An infinite staggered square bilayer of Be, with a cell of 4.4 bohr and model ions

The sheet has two perpendicular axes of 4.4 bohr, and each cell holds Be at (0, 0, 1.5), (1/2, 1/2, −1.5), given as two fractions of those axes and a height z in bohr. The atoms are clamped model ions, with Z = 2, r_c = 1 for Be. They repel as point charges, and attract an electron by −Z[erf(2r/r_c + 2) + erf(2r/r_c − 2)]/2r. Electrons, N = 4 per cell, move in all of three-dimensional space with kinetic energy p²/2 and repulsion 1/r (atomic units). Bound the ground-state energy per cell, e, in the limit of large periodic supercells. Then do the same for a second geometry (buckled honeycomb sheet), with N = 4. That sheet has two axes of 6.3 bohr at 120°, and each cell holds Be at ±(1/3, 2/3, 0.8), given as two fractions of those axes and a height z in bohr.

Bounds are rounded outwards (lower ones down, upper ones up). Gaps, percentages and bounds on energy differences come from the printed numbers.

From below. Replace the repulsion by erf(r/s)/r with s = 1.9, which is smaller and has a positive Fourier transform. Its energy then lies above its tangent at any reference charge (Onsager). Neutralize each ion by Gaussian clouds ∝ exp(−r²/w²), with the charges 2 (w = 2). The electrons become independent, and a cloud of charge q adds q erf(r/√(w² + s²))/r to its ion's potential, which makes it short-ranged:

r | 0.6 | 1 | 2 | 4 | 5
Be | 0.38 | −0.22 | −0.30 | −0.020 | −0.0041

The constants per cell are −N/(s√π) = −1.1878 for the electrons' self-energy, −1.3246 for the clouds', and 0.5491 from the leftover repulsions Σqq′ erfc(d/√(w² + w′² + s²))/d between sites at distance d. They come from these pairs, at unrounded d:

pair | d | number per cell | energy
Be–Be | 4.322 | 4 | 0.2696
Be–Be | 4.400 | 4 | 0.2466
Be–Be | 6.223 | 4 | 0.0252
Be–Be | 7.576 | 8 | 0.0070
Be–Be | 8.800 | 4 | 0.0005
others | – | – | 0.0002

Neumann walls can only lower the levels, so cut space at a centred slab of thickness 15. Outside it the potential exceeds −0.00094, so nothing there lies below the Fermi level, −0.0195. Each screened ion's potential is negative from the walls on, so adding its mirror images lowers the potential inside and makes it periodic. Those bands are certified with 575 cosine and plane waves, where a Schur complement for the others costs 0.00023 (partly a fixed safety margin on the levels), and on 256 k-points, where concavity in k costs 0.0080. With both allowances they sum to at least −0.7904, and the occupied ones, with all but the farthest waves' part of that complement, are:

band | near k = 0 | sampled range | electrons | energy
1 | −0.453 | −0.453 to −0.013 | 1.97 | −0.5727
2 | −0.210 | −0.210 to 0.044 | 1.66 | −0.1978
3 | −0.044 | −0.044 to 0.133 | 0.37 | −0.0118
The energies total −0.7823. Concavity, the farthest waves and rounding take off another 0.0081.

From above. Take Bloch orbitals that vanish on the walls (538 waves, periodic parts frozen around each of 81 k-points). Confining the electric field to the slab can only raise its energy (Thomson), which bounds the electrostatics by an Ewald sum over mirror images, whose cores only repel. The freezing damps exchange at separation r by no more than a factor 1 − (r/21)², and what lies beyond is negative and dropped.

trial state | kinetic | ions and Hartree ≤ | exchange ≤ | e ≤ | time
unpolarized | 1.0714 | −2.0182 | −0.8617 | −1.808 | 6 s

The lower bound depends on the clouds as follows, each with its own s. The sums list the three constants in the order above, and gaps are relative to the trial state's exchange energy.

clouds | s | constants + bands | e ≥ | gap to −1.808, over 0.8617 | time
points (w = 0) | 2.6 | −0.8680 − 1.7360 + 0.1321 − 0.5330 | −3.005 | 139% | 0.5 s
2 (w = 2) | 1.9 | −1.1878 − 1.3246 + 0.5491 − 0.7904 | −2.754 | 110% | 0.5 s

At fixed clouds, s trades two losses, measured here in the best trial state: the dropped repulsion erfc(r/s)/r, mirror images included, and the energy of the density's fluctuations about its mean.

s | dropped repulsion | fluctuations | constants + bands | e ≥
0.85 | 0.0659 | 1.85 | −2.6550 − 1.5283 + 0.2789 − 0.1340 | −4.039
1.3 | 0.164 | 0.991 | −1.7360 − 1.4500 + 0.3641 − 0.2846 | −3.107
1.9 | 0.381 | 0.531 | −1.1878 − 1.3246 + 0.5491 − 0.7904 | −2.754
2.4 | 0.639 | 0.352 | −0.9403 − 1.2168 + 0.7719 − 1.4821 | −2.868
2.8 | 0.893 | 0.267 | −0.8060 − 1.1341 + 0.9953 − 2.1406 | −3.086

The walls can also be moved in. The spreads are the electrons' uncertified rms z.

slab | potential outside ≥ | e ≥ (Neumann) | spread | e ≤ (Dirichlet) | spread
10 | −0.057 | −2.796 | some at the floor | −1.754 | 1.92
13 | −0.0056 | −2.759 | 2.14 | −1.801 | 2.08
15 | −0.00094 | −2.754 | 2.15 | −1.808 | 2.11

So −2.754 ≤ e ≤ −1.808, a gap of 0.237 per electron. Per cell it is 110% of the trial exchange energy and 52% of the upper bound's size. Narrowing the slab to 10 costs 0.042 below and 0.054 above, and there the proved floor outside, which is not sharp, limits the Fermi level. At s = 1.9 the two losses make up 40.3% and 56.1% of the gap, and the band sum's allowances 0.9%, which leaves 2.7% for the rest.

The second sheet. With s = 2.2 and the clouds 2 (w = 2.1), the pair terms include 0.3877 from 3 Be–Be at 3.974, 0.0607 from 6 Be–Be at 6.300, 0.0070 from 3 Be–Be at 7.448 and 0.0005 from 6 Be–Be at 9.756. In a slab of 13, the floor outside is −0.0034 and the bands fill to −0.0684:

band | near k = 0 | sampled range | electrons | energy
1 | −0.386 | −0.386 to −0.211 | 2 | −0.5973
2 | −0.117 | −0.195 to −0.067 | 1.72 | −0.2227
3 | 0.007 | −0.103 to 0.034 | 0.28 | −0.0223
The energies total −0.8423. Concavity, the farthest waves and rounding take off another 0.0053.

trial state | kinetic | ions and Hartree ≤ | exchange ≤ | e ≤ | time
unpolarized | 0.9227 | −1.9477 | −0.7857 | −1.810 | 7 s

clouds | s | constants + bands | e ≥ | gap to −1.810, over 0.7857 | time
points (w = 0) | 2.8 | −0.8060 − 1.6120 + 0.1410 − 0.5504 | −2.828 | 130% | 3 s
2 (w = 2.1) | 2.2 | −1.0258 − 1.2212 + 0.4560 − 0.8476 | −2.639 | 106% | 2 s

s | dropped repulsion | fluctuations | constants + bands | e ≥
0.99 | 0.0675 | 1.55 | −2.2796 − 1.4418 + 0.2375 − 0.1499 | −3.634
1.5 | 0.161 | 0.836 | −1.5045 − 1.3566 + 0.3063 − 0.3254 | −2.881
2.2 | 0.360 | 0.442 | −1.0258 − 1.2212 + 0.4560 − 0.8476 | −2.639
2.8 | 0.594 | 0.289 | −0.8060 − 1.1058 + 0.6378 − 1.4658 | −2.740
3.3 | 0.826 | 0.215 | −0.6839 − 1.0167 + 0.8258 − 2.0547 | −2.930

slab | potential outside ≥ | e ≥ (Neumann) | spread | e ≤ (Dirichlet) | spread
8 | −0.11 | −2.714 | some at the floor | −1.705 | 1.43
11 | −0.015 | −2.646 | 1.73 | −1.798 | 1.61
13 | −0.0034 | −2.639 | 1.66 | −1.810 | 1.66

So −2.639 ≤ e ≤ −1.810, a gap of 0.207 per electron. Per atom, the second energy minus the first lies between −0.416 and 0.472, though the upper bounds alone differ by −0.001.